Ground-space overlaps and the gap of a qutrit chain with a matrix-product ground state

On an infinite chain with the states |0⟩, |1⟩, |2⟩, Ω has amplitudes ⋯A(s₁)A(s₂)⋯, where
A(0) = [[1,1], [2,−2]]
A(1) = [[2,−1], [−1,−1]]
A(2) = [[2,−1], [1,1]]
In H = Σhᵢ, each h projects 2 adjacent sites on the kernel of their density matrix in Ω. Bound the bulk gap Δ.

All bounds are rounded outwards (lower ones down, upper ones up). Percentages come from the printed bounds.

The entries of A(s₁)A(s₂) give the 2-site states that occur in Ω:
(1,1): 3|00⟩ + |01⟩ + 3|02⟩ + 5|11⟩ + 3|12⟩ + 5|21⟩ + 3|22⟩
(1,2): −|00⟩ − 2|01⟩ + 4|10⟩ − |11⟩ − 3|12⟩ + 4|20⟩ − |21⟩ − 3|22⟩
(2,1): −2|00⟩ + 6|01⟩ + 2|02⟩ − 3|10⟩ − |11⟩ − 3|12⟩ + 3|20⟩ + |21⟩ + 3|22⟩
(2,2): 6|00⟩ − 4|02⟩ + |10⟩ + 2|11⟩ − |20⟩ − 2|21⟩
They span 4 of 9 dimensions. Products of length 2 span all 2×2 matrices and 3 sites have exactly 4 zero-energy states. So on any longer stretch those differ only by their end indices, and Ω is the infinite chain's only one.

Lower bounds. Let εₘ be the least nonzero level of m consecutive terms with open ends. Terms more than 1 apart commute, so their products are ≥ 0, and ‖h‖ ≤ 1. Squaring the block and adding its translates, as Knabe did, then gives Δ ≥ (mεₘ − 1)/(m − 1), which no length below makes positive. Gosset and Mozgunov's weights j(m + 1 − j) on the terms give (35/32)(ε₅ − 1/7) at m = 5. A semidefinite program also finds a γ for which H² − γH splits into positive m-term pieces and positive distant products, so Δ ≥ γ.
m | largest matrix | εₘ ≥ | Gosset–Mozgunov | unknowns in the program | γ | seconds
2 | 27 | 0.1223 | none | 15 | fails (≈ −0.095) | 0.02
3 | 81 | 0.1436 | none | 276 | 0.206 | 0.1
4 | 243 | 0.1725 | none | 3003 | 0.2240 | 11
5 | 729 | 0.1869 | 0.0481 | – | not run | 0.6

The transfer map E(X) = ΣA(s)XA(s)ᵀ is [[9,−3,−3,3], [2,−2,2,−2], [2,2,−2,−2], [6,−2,−2,6]] on X₁₁,X₁₂,X₂₁,X₂₂. From (x + 4)(x − 12)(x² − 3x + 4) = 0 its top eigenvalue is λ = 12, with left eigenvector L = [[8,−3], [−3,6]] and right R = diag(1, 1). The next in modulus is −4, so the correlation length is 0.910.

Inner products of n-site ground states are entries of Eⁿ:
E²: [[87,−33,−33,57], [6,6,−10,−6], [6,−10,6,−6], [82,−30,−30,62]]
E³: [[993,−375,−375,735], [10,−38,26,−10], [10,26,−38,−10], [990,−370,−370,738]]
E⁴: [[11847,−4449,−4449,8889], [6,118,−138,−6], [6,−138,118,−6], [11858,−4446,−4446,8878]]
They fix δ = ‖G_XY G_YZ − G_XYZ‖, where G projects on the zero-energy states of adjacent stretches X, Y, Z. Following Fannes, Nachtergaele and Werner, cover the chain by blocks XY of m terms, s = |X| = |Z| sites apart. Each is at least εₘ(1 − G), and those projectors add up to an operator with gap at least 1 − 2δ. Averaging over the s placements gives Δ ≥ (s/m)εₘ(1 − 2δ):
2+1+2 sites: δ ≤ 0.653, no bound
2+2+2 sites: δ ≤ 0.123, Δ ≥ (2/3)·0.1436·0.754 ≥ 0.0721
3+2+3 sites: δ ≤ 0.12, Δ ≥ (3/4)·0.1725·0.76 ≥ 0.0983
3+3+3 sites: δ ≤ 0.043, Δ ≥ (3/5)·0.1869·0.914 ≥ 0.102
Nachtergaele's martingale method instead sorts an excitation by the leftmost site Z at which it leaves the ground space. If YZ has n sites and m terms, X is infinite and δ√n < 1, then Δ ≥ εₘ(1 − δ√n)²/m:
∞+2+1 sites: δ ≤ 0.132, δ√3 ≤ 0.229, Δ ≥ 0.1223·0.771²/2 ≥ 0.0363
∞+3+1 sites: δ ≤ 0.0443, δ√4 ≤ 0.089, Δ ≥ 0.1436·0.911²/3 ≥ 0.0397
∞+4+1 sites: δ ≤ 0.0133, δ√5 ≤ 0.03, Δ ≥ 0.1725·0.97²/4 ≥ 0.0405
∞+5+1 sites: δ ≤ 0.00435, δ√6 ≤ 0.011, Δ ≥ 0.1869·0.989²/5 ≥ 0.0365

One site has density matrix [[32,−2,−8], [−2,29,14], [−8,14,23]]/84. A single mode Σₓe^(ikx)(Oₓ − ⟨O⟩)Ω is orthogonal to Ω, so Δ is at most its energy f/S, where f and S are the Fourier sums over all x of ⟨O₀†HOₓ⟩ and of the connected Cₓ = ⟨O₀†Oₓ⟩. Cₓ and S come from unrounded values:
O | ⟨O⟩ | C₀, C₁, C₂ | f | k | S | Δ ≤
|0⟩⟨0| | 8/21 | 104/441, 29/588, 103/7056 | 0.2741 + 0.04102 cos k | 0 | 325/882 | 0.856
|0⟩⟨1| | −1/42 | 152/441, −123/1568, 0.0383 | 0.282 − 0.0425 cos k | π | 0.614 | 0.529
|0⟩⟨2| | −2/21 | 467/1764, 0.0311, −85/56448 | 0.208 + 0.0531 cos k | π | 593/2898 | 0.757
|1⟩⟨0| | −1/42 | 671/1764, −123/1568, 0.0383 | 0.411 − 0.0252 cos k | π | 269/414 | 0.672
|1⟩⟨1| | 29/84 | 0.226, 139/7056, 0.0104 | 0.330 + 0.0128 cos k | 0 | 293/1008 | 1.18
|1⟩⟨2| | 1/6 | 31/126, 11/252, −0.0128 | 0.287 + 0.0901 cos k | π/2 | 0.270 | 1.07
|2⟩⟨0| | −2/21 | 164/441, 0.0311, −85/56448 | 0.464 + 0.0389 cos k | π/3 | 0.410 | 1.18
|2⟩⟨1| | 1/6 | 20/63, 11/252, −0.0128 | 0.396 + 0.0778 cos k | π/3 | 0.380 | 1.15
|2⟩⟨2| | 23/84 | 0.199, −25/7056, −0.00164 | 0.313 − 0.0630 cos k | 0 | 0.188 | 1.33
Optimizing a plane wave of one tensor that replaces the A's on 1, 2, 3, 4, 5 sites (8, 24, 72, 216, 648 parameters, 2 s) gives Δ ≤ 0.252, 0.2290, 0.2267, 0.2266, 0.2265 at k = π.

So 0.2240 ≤ Δ ≤ 0.2265, a width of 1.1% of the upper bound. Overlapping blocks reach 45% of the upper bound, and the martingale method 18%.